A conformal image of the disc, of degree 7

The region is the image of |z| < 1 under f = z + z²/3 + z³/9 + z⁴/12 + z⁵/15 + z⁶/18 + z⁷/21. Bound the lowest eigenvalue λ of the continuum −∇² with a hard wall.

Bounds are rounded outwards (lower ones down, upper ones up). Gaps and percentages come from the printed bounds.

Here f′ = 1 + 2z/3 + z²/3 + z³/3 + z⁴/3 + z⁵/3 + z⁶/3. As (1 − z)f′ = 1 − z/3 − z²/3 − z⁷/3 has a positive real part, f is close-to-convex and so one-to-one (Kaplan). Pulled back to the disc, with z = r exp(iθ), the problem is −∇²ψ = λ|f′|²ψ. The area is π(1 + 2/9 + 1/27 + 1/36 + 1/45 + 1/54 + 1/63) ≤ 1.34366π, so with j = 2.4048255…, Faber–Krahn gives λ ≥ j²/1.34366 ≥ 4.304. The trial state 1 − r² gives λ ≤ 1/(1/6 + 1/54 + 1/540 + 1/1080 + 1/1890 + 1/3024 + 1/4536) ≤ 5.290. The torsion function solves −∇²w₁ = |f′|² term by term:

source | term of w₁ | ∫source×w₁/π
1 | (1 − r²)/4 | 43/288
4r²/9 | (1 − r⁴)/36 | 0.022677
r⁴/9 | (1 − r⁶)/324 | 0.002880
r⁶/9 | (1 − r⁸)/576 | 0.001747
r⁸/9 | (1 − r¹⁰)/900 | 0.001174
r¹⁰/9 | (1 − r¹²)/1296 | 0.000844
r¹²/9 | (1 − r¹⁴)/1764 | 0.000636
4r/3 × cos θ | (r − r³)/6 × cos θ | 31/1296
4r³/9 × cos θ | (r − r⁵)/54 × cos θ | 0.004075
2r⁵/9 × cos θ | (r − r⁷)/216 × cos θ | 0.001242
2r⁷/9 × cos θ | (r − r⁹)/360 × cos θ | 0.000837
2r⁹/9 × cos θ | (r − r¹¹)/540 × cos θ | 0.000604
2r¹¹/9 × cos θ | (r − r¹³)/756 × cos θ | 0.000456
2r²/3 × cos 2θ | (r² − r⁴)/18 × cos 2θ | 17/6480
4r⁴/9 × cos 2θ | (r² − r⁶)/72 × cos 2θ | 0.001076
2r⁶/9 × cos 2θ | (r² − r⁸)/270 × cos 2θ | 0.000365
2r⁸/9 × cos 2θ | (r² − r¹⁰)/432 × cos 2θ | 0.000265
2r¹⁰/9 × cos 2θ | (r² − r¹²)/630 × cos 2θ | 0.000201
2r³/3 × cos 3θ | (r³ − r⁵)/24 × cos 3θ | 0.001196
4r⁵/9 × cos 3θ | (r³ − r⁷)/90 × cos 3θ | 0.000540
2r⁷/9 × cos 3θ | (r³ − r⁹)/324 × cos 3θ | 0.000195
2r⁹/9 × cos 3θ | (r³ − r¹¹)/504 × cos 3θ | 0.000148
2r⁴/3 × cos 4θ | (r⁴ − r⁶)/30 × cos 4θ | 0.000613
4r⁶/9 × cos 4θ | (r⁴ − r⁸)/108 × cos 4θ | 0.000295
2r⁸/9 × cos 4θ | (r⁴ − r¹⁰)/378 × cos 4θ | 0.000111
2r⁵/3 × cos 5θ | (r⁵ − r⁷)/36 × cos 5θ | 1/3024
4r⁷/9 × cos 5θ | (r⁵ − r⁹)/126 × cos 5θ | 0.000166
2r⁶/3 × cos 6θ | (r⁶ − r⁸)/42 × cos 6θ | 1/7056

The last column adds up to m₁ ≤ 0.21867. The disc with the same torsional rigidity πm₁ has a lower level (Kohler-Jobin), so λ ≥ j²/√(8m₁) ≥ 4.3724. Iterate −∇²wₙ₊₁ = |f′|²wₙ exactly, with mₙ = ∫|f′|²wₙ/π and m₀ = area/π. Then wₙ has the energy m₂ₙ₋₁/m₂ₙ, an upper bound, and the variance m₂ₙ₋₂/m₂ₙ − (m₂ₙ₋₁/m₂ₙ)². From below, Payne–Rayner's (∫ψ)² ≥ (4π/λ)∫ψ² gives λ²ⁿ⁺¹ ≥ 4/m₂ₙ, and Temple can use λ₂ ≥ 8.6, twice Faber–Krahn's bound (Krahn–Szegő).

n | m₂ₙ₋₁ | m₂ₙ | variance | Payne–Rayner | Temple | upper | Temple's gap/upper | time so far
1 | 0.21866470 | 0.047638123 | 7.14 | 4.3789 | 2.810 | 4.591 | 39% | 4 ms
2 | 0.010714855 | 0.0024228395 | 0.104 | 4.4009 | 4.397 | 4.4225 | 0.58% | 30 ms
3 | 0.00054839911 | 0.00012415231 | 0.00386 | 4.4057 | 4.41622 | 4.41715 | 0.021% | 0.1 s

The best mixtures of the first two, three and four iterates put λ in [4.405, 4.418], [4.416879, 4.416927] and [4.416921, 4.416923]. Against the last upper bound, Faber–Krahn is 2.6% too low, and Kohler-Jobin 1.0%.